A Robin wall in a quartic potential

(a) A particle on x > 0, with ψ′(0) = −(1/4)ψ(0), has H = −d²/dx² + V with V = 2x⁴ − x²/2 + 9x (ħ²/2m = 1). Enclose its lowest energy E₀.
(b) A particle on x > 0, with ψ′(0) = −(1/2)ψ(0), has H = −d²/dx² + V with V = 2x⁴ − x²/2 + 9x (ħ²/2m = 1). Enclose its lowest energy E₀.
(c) A particle on x > 0, with ψ′(0) = −2ψ(0), has H = −d²/dx² + V with V = 2x⁴ − x²/2 + 9x (ħ²/2m = 1). Enclose its lowest energy E₀.

Bounds are rounded outwards (lower ones down, upper ones up). Gaps and percentages come from the rounded numbers as printed.

(a) The energy is ∫(ψ′² + Vψ²) − (1/4)ψ(0)². Completing the square with any W gives ∫((ψ′ + Wψ)² + Uψ²), with U = V + W′ − W², plus a boundary term. The boundary term is (W(0) − 1/4)ψ(0)², so W(0) = 1/4 gives E₀ ≥ inf U.

For W = 1/4, U = 2x⁴ − x²/2 + 9x − 1/16, and
  U + 1/16 = 2x⁴ − x²/2 + 9x = x(x − 3/2)²(2x + 4) + 2x³ + 7x² ≥ 0
so E₀ ≥ −1/16 > −0.07.

With W = 1/4 + ax, inf U is largest near a = 2.94. For W = 1/4 + 14x/5, U = 2x⁴ − x²/2 + 9x + 14/5 − (196x²/25 + 7x/5 + 1/16), and
  U − 8/3 = 2x⁴ − 417x²/50 + 38x/5 + 17/240 = (x − 5/4)²(2x² + 5x + 7/200) + (x − 1/16)² + 47/3840 ≥ 0
so E₀ ≥ 8/3 > 2.66.

With W = 1/4 + ax + bx², inf U is largest near a = 3.69 and b = −1.41. For W = 1/4 + 11x/3 − 4x²/3, U = 2x⁴ − x²/2 + 9x + 11/3 − 8x/3 − (16x⁴/9 − 88x³/9 + 115x²/9 + 11x/6 + 1/16), and
  U − 18/5 = 2x⁴/9 + 88x³/9 − 239x²/18 + 9x/2 + 1/240 = x(x − 2/3)²(2x/9 + 272/27) + x²/18 + 11x/486 + 1/240 ≥ 0
so E₀ ≥ 18/5 = 3.6.

Upper bound. In this form of the energy a trial state needs no condition at 0. Take ψ = (1 + 3x)φ with φ = e^(−3x), so that ψ′/φ = −9x. Averaging over the normalized φ², ⟨xⁿ⁺¹⟩/⟨xⁿ⟩ = (n + 1)/6, so ⟨x⟩ = 1/6, ⟨x²⟩ = 1/18, ⟨x³⟩ = 1/36, ⟨x⁴⟩ = 1/54, ⟨x⁵⟩ = 5/324 and ⟨x⁶⟩ = 5/324. Then
  norm = ⟨9x² + 6x + 1⟩ = 1/2 + 1 + 1 = 5/2
  kinetic = ⟨81x²⟩ = 9/2
  potential = ⟨18x⁶ + 12x⁵ − 5x⁴/2 + 78x³ + 107x²/2 + 9x⟩ = 5/18 + 5/27 − 5/108 + 13/6 + 107/36 + 3/2 = 127/18
Also ψ(0)²/∫φ² = 6, so E₀ ≤ (9/2 + 127/18 − 3/2)/(5/2) = 181/45 < 4.03.

So 3.60 ≤ E₀ ≤ 4.03, a gap of 11% of the height above the sum of min V and the bare contact level (4.00). Numerically (uncertified) E₀ ≈ 3.941. On the same scale the lower bounds −0.07, 2.66 and 3.60 miss it by 100%, 32% and 8.5%, and the upper by 2.2%.

(b) The energy is ∫(ψ′² + Vψ²) − (1/2)ψ(0)². The boundary term is (W(0) − 1/2)ψ(0)², so W(0) = 1/2 gives E₀ ≥ inf U.

For W = 1/2, U = 2x⁴ − x²/2 + 9x − 1/4, and
  U + 1/4 = 2x⁴ − x²/2 + 9x = x(x − 3/2)²(2x + 4) + 2x³ + 7x² ≥ 0
so E₀ ≥ −1/4 = −0.25.

With W = 1/2 + ax, inf U is largest near a = 2.75. For W = 1/2 + 8x/3, U = 2x⁴ − x²/2 + 9x + 8/3 − (64x²/9 + 8x/3 + 1/4), and
  U − 29/12 = 2x⁴ − 137x²/18 + 19x/3 = 2x²(x − 1)² + 4x(x − 5/4)² + 7x²/18 + x/12 ≥ 0
so E₀ ≥ 29/12 > 2.416.

With W = 1/2 + ax + bx², inf U is largest near a = 3.35 and b = −1.41. For W = 1/2 + 10x/3 − 4x²/3, U = 2x⁴ − x²/2 + 9x + 10/3 − 8x/3 − (16x⁴/9 − 80x³/9 + 88x²/9 + 10x/3 + 1/4), and
  U − 37/12 = 2x⁴/9 + 80x³/9 − 185x²/18 + 3x = x(x − 1/2)²(2x/9 + 23/4) + (121/36)x(x − 15/22)² ≥ 0
so E₀ ≥ 37/12 > 3.083.

Upper bound. Take ψ = (1 + 5x/2)φ with φ = e^(−3x), so that ψ′/φ = −15x/2 − 1/2. Averaging over the normalized φ², ⟨xⁿ⁺¹⟩/⟨xⁿ⟩ = (n + 1)/6, so ⟨x⟩ = 1/6, ⟨x²⟩ = 1/18, ⟨x³⟩ = 1/36, ⟨x⁴⟩ = 1/54, ⟨x⁵⟩ = 5/324 and ⟨x⁶⟩ = 5/324. Then
  norm = ⟨25x²/4 + 5x + 1⟩ = 25/72 + 5/6 + 1 = 157/72
  kinetic = ⟨225x²/4 + 15x/2 + 1/4⟩ = 25/8 + 5/4 + 1/4 = 37/8
  potential = ⟨25x⁶/2 + 10x⁵ − 9x⁴/8 + 215x³/4 + 89x²/2 + 9x⟩ = 125/648 + 25/162 − 1/48 + 215/144 + 89/36 + 3/2 = 139/24
Also ψ(0)²/∫φ² = 6, so E₀ ≤ (37/8 + 139/24 − 3)/(157/72) = 534/157 < 3.402.

So 3.083 ≤ E₀ ≤ 3.402, a gap of 8.9% of the height above the sum of min V and the bare contact level (3.57). Numerically (uncertified) E₀ ≈ 3.3201. On the same scale the lower bounds −0.250, 2.416 and 3.083 miss it by 100%, 25% and 6.6%, and the upper by 2.3%.

(c) The energy is ∫(ψ′² + Vψ²) − 2ψ(0)². The boundary term is (W(0) − 2)ψ(0)², so W(0) = 2 gives E₀ ≥ inf U.

For W = 2, U = 2x⁴ − x²/2 + 9x − 4, and
  U + 4 = 2x⁴ − x²/2 + 9x = x(x − 3/2)²(2x + 4) + 2x³ + 7x² ≥ 0
so E₀ ≥ −4.

With W = 2 + ax, inf U is largest near a = 1.78. For W = 2 + 44x/25, U = 2x⁴ − x²/2 + 9x + 44/25 − (1936x²/625 + 176x/25 + 4), and
  U + 9/4 = 2x⁴ − 4497x²/1250 + 49x/25 + 1/100 = x(x − 4/5)²(2x + 16/5) + (121/625)(x − 5/22)² + 61x²/1250 ≥ 0
so E₀ ≥ −9/4 = −2.25.

With W = 2 + ax + bx², inf U is largest near a = 1.89 and b = −0.486. For W = 2 + 189x/100 − 12x²/25, U = 2x⁴ − x²/2 + 9x + 189/100 − 24x/25 − (144x⁴/625 − 1134x³/625 + 16521x²/10000 + 189x/25 + 4), and
  U + 211/100 = (1106/625)x²(x − 1/3)² + (5614/1875)x(x − 2/5)² + 20963x²/450000 + 44x/46875 ≥ 0
so E₀ ≥ −211/100 = −2.11.

Upper bound. Take ψ = (1 + 11x/5)φ with φ = e^(−4x), so that ψ′/φ = −44x/5 − 9/5. Averaging over the normalized φ², ⟨xⁿ⁺¹⟩/⟨xⁿ⟩ = (n + 1)/8, so ⟨x⟩ = 1/8, ⟨x²⟩ = 1/32, ⟨x³⟩ = 3/256, ⟨x⁴⟩ = 3/512, ⟨x⁵⟩ = 15/4096 and ⟨x⁶⟩ = 45/16384. Then
  norm = ⟨121x²/25 + 22x/5 + 1⟩ = 121/800 + 11/20 + 1 = 1361/800
  kinetic = ⟨1936x²/25 + 792x/25 + 81/25⟩ = 121/50 + 99/25 + 81/25 = 481/50
  potential = ⟨242x⁶/25 + 44x⁵/5 − 21x⁴/50 + 1034x³/25 + 391x²/10 + 9x⟩ = 1089/40960 + 33/1024 − 63/25600 + 1551/3200 + 391/320 + 9/8 = 118289/40960
Also ψ(0)²/∫φ² = 8, so E₀ ≤ (481/50 + 118289/40960 − 16)/(1361/800) < −2.052.

So −2.110 ≤ E₀ ≤ −2.052, a gap of 3.0% of the height above the sum of min V and the bare contact level (1.93). Numerically (uncertified) E₀ ≈ −2.0663. On the same scale the lower bounds −4.000, −2.250 and −2.110 miss it by 100%, 9.5% and 2.3%, and the upper by 0.74%.